The second light-hole miniband of a GaAs/AlGaAs superlattice with five layers in 30 nm

At zero in-plane momentum, a light hole's envelope u(z) has H = −(d/dz) p (d/dz) + V, with p = (38.1/m) meV nm² for a relative mass m. These model layers repeat without end:

layer | material | d (nm) | V (meV) | m
1 | Al0.2Ga0.8As | 4 | 100 | 0.11
2 | GaAs | 10 | 0 | 0.09
3 | Al0.1Ga0.9As | 4 | 50 | 0.1
4 | Al0.2Ga0.8As | 4 | 100 | 0.11
5 | GaAs | 8 | 0 | 0.09

Enclose miniband 2 for all Bloch vectors, in meV.

All bounds are rounded outwards (lower ones down, upper ones up). Widths, gaps and percentages come from the printed bounds.

A free (Neumann) cut lets u jump, so it can only lower the levels. A hard (Dirichlet) one forces u = 0, and can only raise them. Neither leaves any dependence on the Bloch vector. Cutting all five interfaces leaves boxes with levels V + p(jπ/d)², from j = 0 if free and j = 1 if hard. Here p ≈ 346.4, 423.3, 381, 346.4, 423.3 and pπ²/d² ≈ 214, 41.8, 235, 214, 65.3. Rounded outwards, the free levels start 0, 0, 41 and the hard ones 42, 66, 168.

Cutting through the middles of layers 1 and 4 leaves two wells.

between layers | lowest free levels ≥ | lowest hard levels ≤
1 and 4 | 16.08, 57.97 | 18.85, 70.70
4 and 1 | 21.66, 81.48 | 31.10, 124.51

Sorted, these put miniband 2 in [21.66, 31.10] and miniband 3 above 57.97, which proves a gap between them.

Each level is certified by a count. A layer's solution with end values u and w gives ⟨H − E⟩ = a(u² + w²) − 2buw, where q = √(|E − V|/p), a = pq cot qd and b = pq/sin qd (hyperbolic if E < V). Adding these forms gives an exact Schur complement, a cyclic matrix in which neighbouring interfaces couple by −b (the last by +b if u is antiperiodic). So the levels below E number Σ ⌊qd/π⌋, over layers with E > V, plus that matrix's negative pivots (Wittrick–Williams).

By Floquet theory the bottom of miniband 2 is the second antiperiodic level. At E = 25.81, with p and q unrounded in the later columns:

layer | E − V | q | qd | a | b
1 | −74.19 | 0.4628 | 1.851 | 168.408 | 51.621
2 | 25.81 | 0.2469 | 2.469 | −131.286 | 167.816
3 | −24.19 | 0.2520 | 1.008 | 125.511 | 80.849
4 | −74.19 | 0.4628 | 1.851 | 168.408 | 51.621
5 | 25.81 | 0.2469 | 1.975 | −44.755 | 113.707

From the interface before layer 1, the diagonal is 123.653, 37.122, −5.775, 293.919, 123.653 and the corner entry 113.707. These rounded entries have pivots 124, 15.6, −1814, 298, 0.018, of the same signs as the exact ones, so the count is 0 + 1 = 1 and the bottom is above 25.81.

The top of miniband 2 is the second periodic level. At E = 26.54:

layer | E − V | q | qd | a | b
1 | −73.46 | 0.4605 | 1.842 | 167.730 | 51.861
2 | 26.54 | 0.2504 | 2.504 | −143.039 | 178.032
3 | −23.46 | 0.2481 | 0.993 | 124.651 | 81.238
4 | −73.46 | 0.4605 | 1.842 | 167.730 | 51.861
5 | 26.54 | 0.2504 | 2.003 | −48.906 | 116.735

From the interface before layer 1, the diagonal is 118.824, 24.691, −18.388, 292.381, 118.824 and the corner entry −116.735. These rounded entries have pivots 119, 2.1, −15433, 293, −0.16, of the same signs as the exact ones, so the count is 0 + 2 = 2 and the top is below 26.54.

Bisecting on the same count gives the levels for each choice of cut:

cut at | bottom ≥ | top ≤ | excess over the last row's width | time
every interface | 0 | 66 | 9029% | –
every barrier | 21.66 | 31.10 | 1206% | 0.2 s
middle of layer 1 only | 23.64 | 28.29 | 543% | 76 ms on average
middle of layer 2 only | 18.6 | 56.3 | 5114% | –
middle of layer 3 only | 25.808 | 26.631 | 14% | –
middle of layer 4 only | 23.97 | 28.52 | 529% | –
middle of layer 5 only | 25.7 | 61.9 | 4907% | –
no cut | 25.810 | 26.533 | – | 49 ms

The free cut in layer 1 loses about 2.2 at the bottom. Adding γu² just after it and subtracting γu² just before it changes nothing in the uncut crystal, but makes the bound 25.185 at γ = −84, 25.810 at γ = −170 and 20.709 at γ = −340 meV nm. These γ are chosen from the uncut crystal's edge state, as about half, once and twice its p(du/dz)/u ≈ −168 there.

With no cut, the bottom is also at most 25.811 and the top at least 26.532, so the width lies in [0.721, 0.723]. Miniband 1 ends in [17.295, 17.296], so the gap below lies in [8.514, 8.516]. Miniband 3 starts in [61.922, 61.923], so the gap above lies in [35.389, 35.391].